Sturmian bounds for H₅⁴⁺ as a piece of the face-centred cubic lattice

Nuclei 1–5, each of charge 1, are fixed at (0,0,0), (0,1,1), (1,1,0), (2,1,1) and (3,2,1), in units of 1.2/√2. An electron in ℝ³, at distances r₁, …, r₅ from them, has H = −½Δ − 1/r₁ − … − 1/r₅ in atomic units. We enclose its ground energy E.

Bounds are rounded outwards (lower ones down, upper ones up), and the ratios Mv/v up for E's lower bound and down for its upper one. Gaps and percentages of −E come from the printed bounds.

The point group is C₁, and no two sites are equivalent. The table gives the distances Rᵢⱼ, the potential of the other charges Zⱼ, and ⟨H⟩ (rounded up) in each nucleus's own 1s orbital. Distances, overlaps and matrices are shown rounded, but used unrounded.
site | to 1 | to 2 | to 3 | to 4 | to 5 | Σ Zⱼ/Rᵢⱼ | 1s energy
1 | 0 | 1.2 | 1.2 | 2.08 | 3.17 | 2.46 | −2.60
2 | 1.2 | 0 | 1.2 | 1.70 | 2.68 | 2.63 | −2.73
3 | 1.2 | 1.2 | 0 | 1.2 | 2.08 | 2.98 | −2.95
4 | 2.08 | 1.70 | 1.2 | 0 | 1.2 | 2.74 | −2.82
5 | 3.17 | 2.68 | 2.08 | 1.2 | 0 | 2.00 | −2.30
Site 3 gives E ≤ −2.95, and merging all 5 units of charge gives E ≥ −12.5.

In the inner product of −½Δ + k²/2, k/rᵢ = Σₙ Pᵢₙ/n, where Pᵢₙ projects on the n² Sturmians of shell n about site i (hydrogen orbitals, all with exponent k). So H ≥ −k²/2 exactly when K = Σ ZᵢPᵢₙ/n is at most k (Birman–Schwinger). Past shell N, replacing 1/n by 1/(N+1) raises K and gives a lower bound on E, while replacing it by 0 gives an upper bound. As Σₙ Pᵢₙ = 1, either leaves a finite matrix.

For N = 1, K ≤ 2.5 + ½Σ ZᵢPᵢ₁, and that sum's nonzero eigenvalues are those of Mᵢⱼ = S(Rᵢⱼ)Zⱼ, with the overlap S(R) = (1+kR)e^(−kR). For a positive v, the top one lies between the least and greatest (Mv)ᵢ/vᵢ (Collatz–Wielandt). At k = 3.2, S(1.2) = 0.104, S(1.70) = 0.028, S(2.08) = 0.0099, S(2.68) = 0.0018 and the rest are under 0.0005. Here are M and a v:
M | 1 | 2 | 3 | 4 | 5 | v | Mv/v
1 | 1 | 0.104 | 0.104 | 0.010 | <0.001 | 1 | 1.219
2 | 0.104 | 1 | 0.104 | 0.028 | 0.002 | 1 | 1.239
3 | 0.104 | 0.104 | 1 | 0.104 | 0.010 | 1 | 1.322
4 | 0.010 | 0.028 | 0.104 | 1 | 0.104 | 1 | 1.247
5 | <0.001 | 0.002 | 0.010 | 0.104 | 1 | 1 | 1.117
So K ≤ 2.5 + 1.322/2 ≤ 3.2, and E ≥ −5.12.
For the upper bound, K ≥ Σ ZᵢPᵢ₁. At k = 1.85, S(1.2) = 0.350, S(1.70) = 0.179, S(2.08) = 0.104, S(2.68) = 0.042 and S(3.17) = 0.019. Here are M and a v:
M | 1 | 2 | 3 | 4 | 5 | v | Mv/v
1 | 1 | 0.350 | 0.350 | 0.104 | 0.019 | 4 | 1.900
2 | 0.350 | 1 | 0.350 | 0.179 | 0.042 | 4 | 1.986
3 | 0.350 | 0.350 | 1 | 0.350 | 0.104 | 5 | 1.880
4 | 0.104 | 0.179 | 0.350 | 1 | 0.350 | 4 | 1.894
5 | 0.019 | 0.042 | 0.104 | 0.350 | 1 | 2 | 2.080
So K reaches 1.880 ≥ 1.85, and E ≤ −1.71125.

More shells, with k tuned, give these bounds in interval arithmetic.
N | functions | tail 5/(N+1) | lower | upper | gap/(−E) | time
1 | 5 | 5/2 | −4.91 | −1.78 | 90% | 50 ms
2 | 25 | 5/3 | −3.77 | −2.68 | 31% | 40 ms
3 | 70 | 5/4 | −3.57 | −3.18 | 11% | 50 ms
4 | 150 | 1 | −3.52 | −3.37 | 4.3% | 80 ms
6 | 455 | 5/7 | −3.491 | −3.462 | 0.83% | 0.3 s
8 | 1020 | 5/9 | −3.486 | −3.474 | 0.35% | 1.8 s
10 | 1925 | 5/11 | −3.4841 | −3.4782 | 0.17% | 4.6 s
From N = 6 to 10 the gap falls like N^−3.1. The upper bound passes site 3's −2.95 by N = 3. An uncertified Ritz calculation in 251 Gaussians gives −3.4818.

A cut only misprices the weight beyond it. Here, uncertified, are the N = 10 trial state's weights ⟨Pᵢₙ⟩ in percent, the Gaussians' ⟨1/rᵢ⟩ = −∂E/∂Zᵢ, and the same derivative of the N = 2 lower bound.
site | n=1 | 2 | 3 | 4 | 5 | 6 | n>6 | ⟨1/rᵢ⟩ | at N=2
1 | 19.1 | 36.1 | 30.5 | 9.3 | 2.4 | 0.9 | 1.7 | 0.874 | 1.12
2 | 27.2 | 40.6 | 24.3 | 4.7 | 1.5 | 0.5 | 1.2 | 0.993 | 1.20
3 | 48.2 | 39.2 | 9.5 | 1.6 | 0.6 | 0.3 | 0.6 | 1.24 | 1.40
4 | 25.1 | 34.3 | 27.8 | 9.1 | 1.7 | 0.7 | 1.3 | 0.941 | 1.03
5 | 3.1 | 11.8 | 26.2 | 29.3 | 17.1 | 6.1 | 6.4 | 0.523 | 0.739
So ⟨−½Δ⟩ ≈ −3.482 + 0.874 + 0.993 + 1.24 + 0.941 + 0.523 ≈ 1.1. Cutting only some sites from 6 shells to 2 drops the lower bound from −3.491 to −3.635 for {5} (4.1% of −E), −3.526 for {1} (1.0%), −3.521 for {4} (0.86%), −3.511 for {2} (0.58%) and −3.500 for {3} (0.26%).

Taking one nucleus away, with the others fixed, releases its repulsion less the rise in E:
removed | N | new E | repulsion lost | net energy released
1 | 8 | [−2.7626, −2.7548] | [2.4627, 2.4628] | [1.733, 1.748]
2 | 13 | [−2.6596, −2.6570] | [2.6286, 2.6287] | [1.8015, 1.8101]
3 | 8 | [−2.450, −2.438] | [2.9811, 2.9812] | [1.935, 1.953]
4 | 8 | [−2.710, −2.697] | [2.7370, 2.7371] | [1.949, 1.969]
5 | 8 | [−3.0084, −3.0020] | [2.0021, 2.0022] | [1.520, 1.533]
These bounds don't decide whether losing 3 or 4 releases most.